Magnetization steps of spins 1/2 on a three-armed dendrimer

All 10 sites have spin s = 1/2. H = Σ J Sᵢ·Sⱼ over 9 bonds:
J = 1 on 1–2, 1–3, 1–4, 2–5, 2–6, 3–7, 3–8, 4–9, 4–10
Bound the lowest energy E(S) of each total spin. With M the total Sᶻ, which M are provably the ground state's in H − hM?

Bounds on E(S) are rounded outwards (lower ones down, upper ones up). Gaps, steps and percentages come from the printed numbers.

The polarized state has E(5) = 9×0.25 = 2.25. A magnon Σ uᵢS⁻ᵢ lowers this by ε if εuᵢ = Σⱼ J sⱼ(uᵢ − uⱼ). Here Σⱼ J sⱼ is 1.5 on {1,2,3,4} and 0.5 on {5…10}, which leads to ε(ε − 1/2)³(ε − 1)(ε − 5/2)(ε² − 2ε + 1/4)² = 0. The largest ε is 2.5. Magnons are bosons whose hard cores and SᶻSᶻ repulsion (J > 0) only raise the energy, so E(5 − k) ≥ 2.25 − 2.5k, and ε is the saturation field. A mode with this ε has u = 6 on {1}, 1 on {5…10} and −4 on {2,3,4}.

For S = 3, split H − (18/11)M into solvable pieces, whose minima add up to a lower bound. S(A) sums the spins on the sites A, and a ⊗ b → c gives the sizes of two spins and of their sum. M′ is a piece's own M:
  (8/11) S₁·S(2,3,4) is least at 1/2 ⊗ 3/2 → 1: (8/11)×(−5/4) = −10/11
  (8/11) S₂·S(5,6) − (12/11)M′ is least at 1/2 ⊗ 1 → 1/2: (8/11)×(−1) − (12/11)×(1/2) = −14/11; likewise S₃·S(7,8) and S₄·S(9,10)
  (3/11) S₂·S(1,5,6) − (6/11)M′ is least at 1/2 ⊗ 3/2 → 1: (3/11)×(−5/4) − (6/11)×1 = −39/44; likewise S₃·S(1,7,8) and S₄·S(1,9,10)
Bonds in several pieces get their full J: 8/11 + 3/11 = 1 on 1–2, 2–5 (and bonds equivalent by symmetry). The pieces' fields total 3×6/11 = 18/11 on 1; 12/11 + 6/11 = 18/11 on 2…10. The sum is −10/11 − 3×14/11 − 3×39/44 = −325/44, so at M = S, E(S) ≥ −325/44 + (18/11)S.

A moment bound minimizes ⟨H⟩ requiring only ⟨O†O⟩ ≥ 0 for spin polynomials O of a given degree (at degree 3, scalars and vectors on connected sites), and that S² acts as S(S+1) in the moments used. From degree 2 it also uses two facts about a sector's lowest state: ⟨[H, Sᵢ·Sⱼ×Sₖ]⟩ = 0, and ⟨[O, [H, O]]⟩ ≥ 0 for O = Σ c Sᵢ·Sⱼ. At S = 3 the sizes are 7 (<0.1 s), 49 (<0.1 s) and 62 (<0.1 s) moments. Certified bounds on E(S), with the pieces retuned for each S:
S | multiplets | magnons ≥ | pieces ≥ | degree 1 ≥ | degree 2 ≥ | degree 3 ≥ | trial ≤
4 | 9 | −0.250 | −0.450 | −5.180 | −0.251 | −0.251 | −0.250
3 | 35 | −2.750 | −2.478 | −6.751 | −2.026 | −1.996 | −1.990
2 | 75 | −5.250 | −3.750 | −6.373 | −3.645 | −3.637 | −3.634
1 | 90 | −7.750 | −3.750 | −5.955 | −3.500 | −3.478 | −3.468
0 | 42 | −10.250 | −3.750 | −5.312 | −3.208 | −3.124 | −3.117

Relative to the spectrum's width, about 2.25 + 3.634 = 5.884, the worst gaps to the trial energies are 121% for magnons (at S = 0), 11% for pieces (at S = 0), 84% for degree 1 (at S = 4), 1.5% for degree 2 (at S = 0) and 0.17% for degree 3 (at S = 1).

M = S is lowest wherever its trial energy − hS is below the lower bound − hS′ of every other spin S′. That proves these steps below saturation:
  M = 2 between h = 0 and −1.996 + 3.634 = 1.638
  M = 3 between h = −1.99 + 3.637 = 1.647 and −0.25 + 1.99 = 1.74
  M = 4 between h = −0.25 + 1.996 = 1.746 and 2.25 + 0.25 = 2.5
The widest of these, at 2/5 of the full M, spans 66% of the saturation field. With the upper and lower bounds swapped, the same test shows that S = 0 and 1 are never lowest at any h ≥ 0. The graph is bipartite, so Lieb–Mattis gives S = 2 at h = 0 without any numerics.